Random isotopes in a harmonic Shastry–Sutherland lattice: the zero-point energy

Atoms of mass 1 on the infinite Shastry–Sutherland lattice (a square lattice with orthogonal diagonals in every second square) have one displacement x each. A site has 4 square bonds and 1 diagonal bond. A bond costs ½K(x_i − x_j)², with K = 2 (square) and 1 (diagonal), and each site has a tether 2x². Independently, with probability 1/2, each atom has its mass multiplied by 9.
Bound the quantum ground-state energy per atom, e, with ħ = 1.

Bounds and ranges, including those in percent, are rounded outwards (lower ends down, upper ends up). Gaps and other percentages come from the printed bounds.

Let ξ = 1 or 1/9 be the factor on an atom's inverse mass, so that ξ_k = ⟨ξᵏ⟩ = 5/9, 41/81, 365/729, 3281/6561, 29525/59049. With D the force-constant matrix in mass-weighted coordinates, e = ½ tr √D per atom. This is 1.776622 to 1.776623 if every ξ = 1, and 0.592207 to 0.592208 if every ξ = 1/9. It is jointly concave in the ξ's and, as a trace norm, jointly convex in their square roots. By Jensen's inequality, the uniform crystal with ξ = 5/9 gives e ≤ 1.325, and that with ξ = 4/9 = ⟨√ξ⟩² gives e ≥ 1.184. The latter is also the energy of two pure domains, up to rounding.

At most μ₀ = 1 mode per atom can have ω > 0. The moments μ_k = tr Dᵏ per atom are sums over closed walks on the atoms. Staying has the weight 13/m, and stepping along a bond −K/m. Using one atom j times brings a factor ξ_j:
μ₁ = 13ξ₁ = 65/9
μ₂ = 169ξ₂ + 17ξ₁² = 7354/81
μ₃ = 2197ξ₃ + 663ξ₁ξ₂ − 24ξ₁³ = 934820/729
μ₄ = 28561ξ₄ + 11492ξ₁ξ₃ + 5811ξ₂² − 800ξ₁²ξ₂ + 128ξ₁⁴ ≈ 18855.33
μ₅ = 371293ξ₅ + 186745ξ₁ξ₄ + 190970ξ₂ξ₃ − 5720ξ₁²ξ₃ − 6080ξ₁ξ₂² + 7000ξ₁³ξ₂ − 320ξ₁⁵ ≈ 284770.6

Now 2e sums ω over the modes, and μ_k sums ω²ᵏ. By Hölder's inequality, e ≤ ½√(μ₀μ₁) ≤ 1.3438 and e ≥ ½√(μ₁³/μ₂) ≥ 1.0184. Polynomials that are nonnegative for ω ≥ 0 and have no odd power beyond ω, summed over the modes, do better:
(ω − 1.5)²(ω − 4)²(ω² + 11ω + 36.25) = ω⁶ − 42.5ω⁴ + 841.5625ω² − 1996.5ω + 1305 ≥ 0, so 3993e ≤ 1305μ₀ + 841.5625μ₁ − 42.5μ₂ + μ₃, or e ≤ 1.2038.
ω(ω − 2)²(ω − 4)²(11ω³ + 132ω² + 556ω + 864) = 11ω⁸ − 456ω⁶ + 6576ω⁴ − 47360ω² + 55296ω ≥ 0, so 110592e ≥ 47360μ₁ − 6576μ₂ + 456μ₃ − 11μ₄, or e ≥ 1.1062.

Such polynomials with n double roots need the moments up to μ_2n, and the best roots are Gauss nodes. The moments are exact, from an expansion in the fluctuations of ξ with the listed number of terms.
n | μ_2n/μ_(2n−1) | terms | e ≥ | e ≤ | gap/upper bound | seconds from n − 1 to n
2 | 14.7 | 472 | 1.111 | 1.201 | 7.5% | 0.002
3 | 15.4 | 3110 | 1.1707 | 1.1887 | 1.5% | 0.004
4 | 15.9 | 18650 | 1.1823 | 1.1876 | 0.45% | 0.02
5 | 16.3 | 107443 | 1.18412 | 1.18711 | 0.25% | 0.1
6 | 16.6 | 598771 | 1.18545 | 1.18684 | 0.12% | 1
7 | 16.9 | 3281252 | 1.18641 | 1.18679 | 0.032% | 8
In all, 1.18641 ≤ e ≤ 1.18679.

The random mixture lies 0.16% to 0.21% above two pure domains, so zero-point motion strictly favours demixing. At other probabilities, with n = 6 or the domains for the lower bound:
probability | μ₁ | μ₂ | e ≥ | e ≤ | excess over domains
0.1 | 533/45 | 166.42 | 1.658826 | 1.659076 | 0.03% to 0.06%
0.25 | 91/9 | 1238/9 | 1.48168 | 1.48239 | 0.07% to 0.13%
0.75 | 13/3 | 1234/27 | 0.88927 | 0.89012 | 0.10% to 0.21%
0.9 | 2.6 | 4378/225 | 0.71064 (domains) | 0.71156 | at most 0.13%